Saturation field of competing exchange on an eight-coordinated tetragonal net, J = (1, 1, −1)

Spins 1/2 sit on an infinite eight-coordinated tetragonal net. Its 3D cell has four sites (A1 to A4), and A2(−1,0,−1) is A2 shifted by (−1,0,−1) cells. Each cell's 16 bonds form three symmetry classes:
class 1, J₁ = 1: A1–A2, A1–A2(−1,0,−1), A3–A4, A3–A4(1,0,1) (making chains)
class 2, J₂ = 1: A1–A3(−1,0,0), A1–A3(0,1,0), A1–A4, A1–A4(0,1,1), A2–A3, A2–A3(0,1,1), A2–A4(0,0,1), A2–A4(1,1,1) (making sheets)
class 3, J₃ = −1: A1–A1(1,1,1), A2–A2(0,1,0), A3–A3(1,0,0), A4–A4(0,0,1) (making chains)
H = Σ J Sᵢ·Sⱼ − h Σ Sᶻᵢ counts each bond once, with ħ = 1. Bound h*, the least h at which the fully polarized state is a ground state.

Bounds are rounded outwards (lower ones down, upper ones up), and a tiny safety margin can shift even round values. Gaps and percentages come from the printed bounds.

Let p₁, p₂, p₃ average the singlet projector Π = 1/4 − S·S by class, and n average ν = 1/2 − Sᶻ. A cell's energy exceeds the polarized state's by −4p₁ − 8p₂ + 4p₃ + 4hn. Since 0 ≤ Πᵢⱼ ≤ νᵢ + νⱼ, and the antiferromagnetic couplings sum to 6 at A1, h* ≤ 6.

Give a magnon, or one flipped spin, the amplitudes u = −1, 0, 0, 1 on A1, A2, A3, A4 in every cell. A bond's Π is then (Δu)²/2, and by class Σ(Δu)² is 4 × 1² = 4, 4 × 1² + 2 × 2² = 12 and 0. So h* ≥ (4 + 12)/(2 × 2) = 4.

Each of these optimized states lies below the polarized one for h under its entry, by interval arithmetic.
state | h* ≥
two magnons over 3000 nearby relative positions, with Bloch phases (0°, 0°, 0°) per cell | 4.024
four unentangled spins, repeated by (1,0,0) (0,1,0) (0,0,1), with n = 0.06 | 3.748
one 16-site cluster, repeated by (1,1,2) (1,−1,0) (0,1,−1), with n = 0.11 | 3.764
one 16-site cluster joined by four 4-site gates, repeated by (1,1,2) (1,−1,0) (0,1,−1), with n = 0.13 | 3.794
A search for compact bound states of three or four magnons found none that beats one magnon.

Spread the coefficients of −4p₁ − 8p₂ + 4p₃ + 4hn over a cluster to make an operator W, perhaps with added terms whose weights cancel over equivalent places. If W ≥ 0, then summing its symmetry copies shows that no state lies below the polarized one, so h* ≤ h. Here are six of 50 clusters tried with tuned weights, each the best trade-off of bound and simplicity in its size range, except V, picked as a weaker contrast:
I, a class-1 bond with four of its 14 neighbours: A1, A2, A3, A4, A3(−1,0,0), A4(0,0,1)
II, a class-2 square with four of its 20 neighbours: A1, A4, A2(−1,−1,−1), A3(−1,0,0), A3, A4(0,0,1), A2(−1,0,−1), A1(−1,−1,−1)
III, a class-2 bond with eight of its 14 neighbours: A1, A3(−1,0,0), A4, A2(−1,−1,−1), A4(0,0,1), A2(−1,0,−1), A2, A4(−1,0,0), A3, A1(−1,−1,−1)
IV, a class-2 square with eight of its 20 neighbours: A1, A4, A2(−1,−1,−1), A3(−1,0,0), A3, A4(0,0,1), A2(−1,0,−1), A1(−1,−1,−1), A2, A1(0,−1,0), A4(−1,0,0), A3(−1,0,−1)
V, a square with four of its 20 neighbours and four further sites: A1, A2, A2(0,1,0), A1(1,1,1), A3(0,1,0), A3(0,1,1), A4(0,1,1), A4(1,1,1), A4(0,1,0), A3(−1,1,0), A3(1,1,1), A4(1,1,2)
VI, a class-1 bond with eight of its 14 neighbours and four further sites: A1, A2, A2(0,1,0), A1(1,1,1), A1(1,0,1), A2(−1,0,−1), A3(0,1,0), A3(0,1,1), A4(0,1,1), A4(1,1,1), A4(0,1,0), A3(−1,1,0), A3(1,1,1), A4(1,1,2)
The table has the best h at which a search by Newton's method certified each, to 0.001, with the number of free weights in brackets.
cluster | sites | equal weights | tuned weights | added pair terms | added three-site terms | gap relative to 4.024 | seconds
I | 6 | 5.843 | 4.539 (2) | 4.501 (4) | none free | 12% | 3
II | 8 | 8.001 | 4.501 (1) | 4.419 (3) | 4.419 (7) | 9.8% | 4
III | 10 | 5.387 | 4.402 (11) | 4.316 (41) | not run | 7.3% | 3
IV | 12 | 4.499 | 4.368 (4) | 4.283 (14) | not run | 6.4% | 6
V | 12 | 6.506 | 4.409 (5) | 4.294 (17) | not run | 6.7% | 10
VI | 14 | 5.095 | 4.324 (11) | 4.265 (47) | not run | 6.0% | 41

At h = 4.33, number the sites of VI from 1 to 14 and share out these weights evenly:
Π, class 1, total −4: −0.82 over 1–2; −0.42 over 1–6, 2–5; −0.71 over 3–4; −0.5 over 7–10, 8–9; −1.55 over 7–11, 8–14, 9–12, 10–13
Π, class 2, total −8: −3.65 over 1–7, 1–9, 2–8, 2–10; −3.01 over 3–7, 3–9, 4–8, 4–10; −1.34 over 5–13, 5–14, 6–11, 6–12
Π, class 3, total 4: 2.04 over 1–4, 2–3; 1.96 over 7–12, 8–13, 9–11, 10–14
ν, total 17.32: 4.12 over 1, 2; 3.14 over 3, 4; 1.36 over 5, 6; 7.04 over 7, 8, 9, 10; 1.66 over 11, 12, 13, 14
With 1 to 6 flipped spins, W's lowest levels are 0.0053, 0.0022, 0.017, 0.049, 0.43, 0.80, and no other sector of flipped spins goes below the least of them. Interval Cholesky factorization proves W ≥ 0.0022 outside the polarized state, where it vanishes, so h* ≤ 4.33. The table's 4.324 comes from a separate certificate at that h, with the weights tuned to seven decimals.

The best upper bound is the table's entry for VI with added pair terms, whose certificate isn't printed. So 4.024 ≤ h* ≤ 4.265. Cluster VI closes 88% of the distance from 6 to 4.024.